The hyperfine ground state of an organic radical with 21 nuclei

A spin 1/2, S₁, has H = Σ A S₁·I (model values, MHz) with 4 × ¹³C (I = 1/2, A = 30), 4 × ²H (I = 1, A = 12), 4 × ¹⁹F (I = 1/2, A = 1), 3 × ¹H (I = 1/2, A = −2), 4 × ¹H (I = 1/2, A = −8) and 2 × ¹H (I = 1/2, A = −50). Bound the lowest energy E₀.

Bounds are rounded outwards (lower ones down, upper ones up), term by term in the sums for δ. Errors come from the printed bounds.

E₀ is at least the sum of the minima of H's parts, and for spins a ≤ b a dot product lies between −a(b+1) and ab. Nucleus by nucleus, E₀ ≥ −4×30×(1/2)×(1/2 + 1) − 4×12×(1/2)×(1 + 1) − 4×1×(1/2)×(1/2 + 1) − 3×2×(1/2)×(1/2) − 4×8×(1/2)×(1/2) − 2×50×(1/2)×(1/2) = −175.5.

Call the groups' total spins S₂ to S₇. A star of bonds has no sign problem, so by Perron–Frobenius the ground state has each at its largest size, K = 4×1/2 = 2 for S₂, 4×1 = 4 for S₃, 4×1/2 = 2 for S₄, 3×1/2 = 3/2 for S₅, 4×1/2 = 2 for S₆ and 2×1/2 = 1 for S₇. Lieb–Mattis gives its total spin, S = |2 + 4 + 2 − 3/2 − 2 − 1 − 1/2| = 3. The collinear state gives E₀ ≤ −(1/2)×(30×2 + 12×4 + 1×2 + 2×3/2 + 8×2 + 50×1) = −89.5, and group by group E₀ ≥ −30×(1/2)×(2 + 1) − 12×(1/2)×(4 + 1) − 1×(1/2)×(2 + 1) − 2×(1/2)×(3/2) − 8×(1/2)×2 − 50×(1/2)×1 = −111.

Slice the couplings into nested layers, each with one coupling to a sum of spins S(…):
  18 S₁·S₂ ≥ −18×(1/2)×(2 + 1) = −27
  11 S₁·S(2,3) ≥ −11×(1/2)×(6 + 1) = −38.5
  S₁·S(2,3,4) ≥ −1×(1/2)×(8 + 1) = −4.5
  −2 S₁·S₅ ≥ −2×(1/2)×(3/2) = −1.5
  −8 S₁·S₆ ≥ −8×(1/2)×2 = −8
  −50 S₁·S₇ ≥ −50×(1/2)×1 = −25
So E₀ ≥ −104.5.

The negative couplings give at least −34.5, and the positive ones can be treated better. For spin 1/2 and A > 0 the ground state has every group up and the central spin down, mixed with single flip-flops. Its energy is −ΣAK/2 − δ, where the secular equation reads δ = Σ A²K/(2ΣAK + 2δ − A). Here 2ΣAK = 220 and A²K = 30²×2 = 1800, 12²×4 = 576, 1²×2 = 2. The right side falls with δ, so upper and lower bounds alternate, starting from half the largest A:
  δ ≤ 15 gives δ ≥ 1800/220 + 576/238 + 2/249 ≥ 8.18 + 2.42 + 0.008 = 10.608
  δ ≥ 10.608 gives δ ≤ 1800/211.216 + 576/229.216 + 2/240.216 ≤ 8.53 + 2.52 + 0.009 = 11.059
  δ ≤ 11.059 gives δ ≥ 1800/212.118 + 576/230.118 + 2/241.118 ≥ 8.485 + 2.503 + 0.008 = 10.996
  δ ≥ 10.996 gives δ ≤ 1800/211.992 + 576/229.992 + 2/240.992 ≤ 8.491 + 2.505 + 0.009 = 11.005
So E₀ ≥ −34.5 − (220/4 + 11.005) = −100.505.

From above, couple spins of sizes a and b to c (a ⊗ b → c), step by step. In a coupled state Sᵢ acts as gᵢS(X) (projection theorem), with g = 1 at first. Joining X to Y adds the energy G times the product S(X)·S(Y), where G = Σ A gᵢgⱼ over the bonds between them:
  Align S(1,6,7) to 7/2: g = 1/7 for spin 1/2, 2/7 for spin 1 and 4/7 for spin 2, inner bonds −8×1 − 50×0.5 = −33.
  Align S(2,3) to 6: g = 1/3 for spin 2 and 2/3 for spin 4.
  S(1,6,7) with S(2,3), 7/2 ⊗ 6 → 5/2: product (8.75 − 15.75 − 42)/2 = −24.5, G = 30×(1/7)×(1/3) + 12×(1/7)×(2/3) = 18/7, energy −63; g scales by (15.75 − 24.5)/8.75 = −1 and 2.
  S(1,2,3,6,7) with S₄, 5/2 ⊗ 2 → 9/2: product (24.75 − 8.75 − 6)/2 = 5, G = 1×(−1/7) = −1/7, energy −5/7; g scales by (8.75 + 5)/24.75 = 5/9 and 4/9.
  S(1,2,3,4,6,7) with S₅, 9/2 ⊗ 3/2 → 3: product (12 − 24.75 − 3.75)/2 = −8.25, G = −2×(−5/63) = 10/63, energy −55/42.
So E₀ ≤ −33 − 63 − 5/7 − 55/42 = −4117/42, with S = 3.

Diagonalizing 2078 states certifies −99.749 ≤ E₀ ≤ −99.748 MHz. Measured from the upper end, and relative to the 10.248 that it gains below the collinear state, the errors are 739% for nuclei, 110% for groups, 46% for layers, 7.4% for δ and 17% for the coupled state. At total Sᶻ = 3, ⟨Sᶻ⟩ ≈ −0.319 for S₁, 1.416 for S₂, 3.090 for S₃, 1.916 for S₄, −1.078 for S₅, −1.369 for S₆ and −0.656 for S₇.